Anticommuting sets for the Ising model in a tilted field on an open chain of three sites

Each site has a spin ½ with Pauli matrices X, Y, Z, and a string is a product of these. Enclose the lowest eigenvalue E₀ of
  (a) H = 3Z₁Z₂ + 3Z₂Z₃ − X₁ − 2X₂ − X₃ − Z₁ − Z₂ − Z₃
  (b) H = −3Z₁Z₂ − 2Z₂Z₃ − 3X₁ − 3X₂ − 3X₃ − 2Z₁ − Z₂ − Z₃
  (c) H = −3Z₁Z₂ − Z₂Z₃ − 4X₁ − X₂ − X₃ − 2Z₁ − Z₂ − 2Z₃

Bounds are rounded outwards (lower ones down, upper ones up). Percentages come from the rounded numbers as printed.

(a) Giving each term its own lowest eigenvalue, E₀ ≥ −13. These terms anticommute:
  Z₁Z₂ with X₁, X₂
  Z₂Z₃ with X₂, X₃
  X₁ with Z₁
  X₂ with Z₂
  X₃ with Z₃
A sum Σ aP of mutually anticommuting strings squares to Σ a², so it is at least −√(Σ a²). Splitting the terms into such groups,
  −X₁ − Z₁ ≥ −√(1 + 1) = −√2
  −2X₂ + 3Z₁Z₂ ≥ −√(4 + 9) = −√13
  −X₃ + 3Z₂Z₃ ≥ −√(1 + 9) = −√10
  −Z₂ − Z₃ ≥ −2 (term by term)
and E₀ ≥ −2 − √2 − √10 − √13 ≥ −10.1821.

Putting a = ⟨P⟩ gives Σ⟨P⟩² ≤ 1 on any such set. These inequalities can be added with weights, even where the sets overlap. The weighted sets
  1 × {X₁, Z₁}
  1 × {X₂, Z₂}
  1 × {Z₁Z₂, X₁}
  2 × {Z₁Z₂, X₂}
  1 × {X₃, Z₃}
  2 × {Z₂Z₃, X₂}
  1 × {Z₂Z₃, X₃}
add up to 3⟨Z₁Z₂⟩² + 3⟨Z₂Z₃⟩² + 2⟨X₁⟩² + 5⟨X₂⟩² + 2⟨X₃⟩² + ⟨Z₁⟩² + ⟨Z₂⟩² + ⟨Z₃⟩² ≤ 9. By Cauchy–Schwarz, with each squared coupling divided by its coefficient in that sum,
  ⟨H⟩² ≤ 9·(9/3 + 9/3 + 1/2 + 4/5 + 1/2 + 1 + 1 + 1) = 486/5,
so E₀ ≥ −9√30/5 ≥ −9.8591.

For an upper bound, start from the state with Z₁ = X₂ = Z₃ = 1. With c = cos θ and s = sin θ, U = exp(iθG/2) has U†PU = cP + i·sPG if P anticommutes with G. Apply U in turn for
  G = Y₂, c₁ = 3/5, s₁ = −4/5
  G = Z₁Y₂, c₂ = 24/25, s₂ = −7/25
  G = Y₃, c₃ = 24/25, s₃ = −7/25
  G = Y₁, c₄ = 24/25, s₄ = −7/25
Only products of the fixed strings have nonzero means in the starting state, so ⟨Z₁Z₂⟩ = s₁c₂c₄ + c₁s₂c₄ = −2808/3125, ⟨Z₂Z₃⟩ = s₁c₂c₃ + c₁s₂c₃ = −2808/3125, ⟨X₁⟩ = −s₄ = 7/25, ⟨X₂⟩ = c₁c₂ − s₁s₂ = 44/125, ⟨X₃⟩ = −s₃ = 7/25, ⟨Z₁⟩ = c₄ = 24/25, ⟨Z₂⟩ = s₁c₂ + c₁s₂ = −117/125, ⟨Z₃⟩ = c₃ = 24/25. This gives ⟨H⟩ = 3·(−2808/3125) + 3·(−2808/3125) − 7/25 − 2·(44/125) − 7/25 − 24/25 + 117/125 − 24/25 ≤ −7.6393.

Hence −9.8591 ≤ E₀ ≤ −7.6393, a gap of 29% of the trial energy's depth below the spectrum's mean (at 0). Numerically (uncertified) E₀ ≈ −7.6810, so the lower bound has 98% of the slack. In the numerical ground state the sets have Σ⟨P⟩² ≈ 0.97, 0.96, 0.86, 0.94, 0.97, 0.94, 0.86. Equality in the bound would need, among other things, ⟨Z₂⟩ ≈ 0.91, ⟨X₁⟩ ≈ 0.46 and ⟨X₃⟩ ≈ 0.46, where that state has −0.89, 0.30 and 0.30.

(b) Term by term, E₀ ≥ −18. Grouping the terms,
  −3X₁ − 2Z₁ ≥ −√(9 + 4) = −√13
  −3X₂ − 3Z₁Z₂ ≥ −√(9 + 9) = −3√2
  −3X₃ − 2Z₂Z₃ ≥ −√(9 + 4) = −√13
  −Z₂ − Z₃ ≥ −2 (term by term)
and E₀ ≥ −2 − 3√2 − 2√13 ≥ −13.4538.

The weighted sets
  2 × {X₁, Z₁}
  1 × {X₂, Z₂}
  1 × {Z₁Z₂, X₁}
  2 × {Z₁Z₂, X₂}
  1 × {X₃, Z₃}
  2 × {Z₂Z₃, X₃}
add up to 3⟨Z₁Z₂⟩² + 2⟨Z₂Z₃⟩² + 3⟨X₁⟩² + 3⟨X₂⟩² + 3⟨X₃⟩² + 2⟨Z₁⟩² + ⟨Z₂⟩² + ⟨Z₃⟩² ≤ 9. By Cauchy–Schwarz,
  ⟨H⟩² ≤ 9·(9/3 + 4/2 + 9/3 + 9/3 + 9/3 + 4/2 + 1 + 1) = 162,
so E₀ ≥ −9√2 ≥ −12.7280.

For an upper bound, take the state (unnormalized, with Z = 1 on ↑):
  7|↑↑↑⟩ + 3|↑↑↓⟩ + 2|↑↓↑⟩ + |↑↓↓⟩ + 2|↓↑↑⟩ + |↓↑↓⟩ + |↓↓↑⟩ + |↓↓↓⟩ on sites 1, 2 and 3, with ⟨X₁⟩ = ⟨X₂⟩ = ⟨Z₂Z₃⟩ = 4/7, ⟨Z₁⟩ = ⟨Z₂⟩ = 4/5, ⟨X₃⟩ = 26/35, ⟨Z₃⟩ = 23/35, ⟨Z₁Z₂⟩ = 5/7
This gives ⟨H⟩ = −3·(5/7) − 2·(4/7) − 3·(4/7) − 3·(4/7) − 3·(26/35) − 2·(4/5) − 4/5 − 23/35 = −12.

Hence −12.7280 ≤ E₀ ≤ −12, a gap of 6.1% of the trial energy's depth below the spectrum's mean (at 0). Numerically E₀ ≈ −12.0376, so the lower bound has 95% of the slack. In the ground state the sets have Σ⟨P⟩² ≈ 0.97, 0.96, 0.84, 0.83, 0.98, 0.91. Equality in the bound would need, among other things, ⟨X₂⟩ ≈ 0.71, ⟨X₁⟩ ≈ 0.71 and ⟨Z₂Z₃⟩ ≈ 0.71, where that state has 0.58, 0.59 and 0.57.

(c) Term by term, E₀ ≥ −15. Grouping the terms,
  −4X₁ − 3Z₁Z₂ ≥ −√(16 + 9) = −5
  −X₂ − Z₂ ≥ −√(1 + 1) = −√2
  −X₃ − 2Z₃ ≥ −√(1 + 4) = −√5
  −2Z₁ − Z₂Z₃ ≥ −3 (term by term)
and E₀ ≥ −8 − √2 − √5 ≥ −11.6503.

The weighted sets
  5 × {X₁, Z₁}
  2 × {X₂, Z₂}
  7 × {Z₁Z₂, X₁}
  4 × {X₃, Z₃}
  2 × {Z₂Z₃, X₂}
add up to 7⟨Z₁Z₂⟩² + 2⟨Z₂Z₃⟩² + 12⟨X₁⟩² + 4⟨X₂⟩² + 4⟨X₃⟩² + 5⟨Z₁⟩² + 2⟨Z₂⟩² + 4⟨Z₃⟩² ≤ 20. By Cauchy–Schwarz,
  ⟨H⟩² ≤ 20·(9/7 + 1/2 + 16/12 + 1/4 + 1/4 + 4/5 + 1/2 + 4/4) = 2486/21,
so E₀ ≥ −10.8804.

For an upper bound, take these blocks side by side:
  3|↑⟩ + |↓⟩ on site 1, with ⟨X₁⟩ = 3/5, ⟨Z₁⟩ = 4/5
  7|↑⟩ + |↓⟩ on site 2, with ⟨X₂⟩ = 7/25, ⟨Z₂⟩ = 24/25
  6|↑⟩ + |↓⟩ on site 3, with ⟨X₃⟩ = 12/37, ⟨Z₃⟩ = 35/37
A term's mean is the product of its parts' means in the blocks. This gives ⟨H⟩ = −3·(4/5)·(24/25) − (24/25)·(35/37) − 4·(3/5) − 7/25 − 12/37 − 2·(4/5) − 24/25 − 2·(35/37) ≤ −10.6683.

Hence −10.8804 ≤ E₀ ≤ −10.6683, a gap of 2.0% of the trial energy's depth below the spectrum's mean (at 0). Numerically E₀ ≈ −10.6987, so the lower bound has 86% of the slack. In the ground state the sets have Σ⟨P⟩² ≈ 0.99, 0.99, 0.98, 1.00, 0.90. Equality in the bound would need, among other things, ⟨X₂⟩ ≈ 0.46, ⟨X₃⟩ ≈ 0.46 and ⟨Z₁Z₂⟩ ≈ 0.79, where that state has 0.26, 0.32 and 0.76.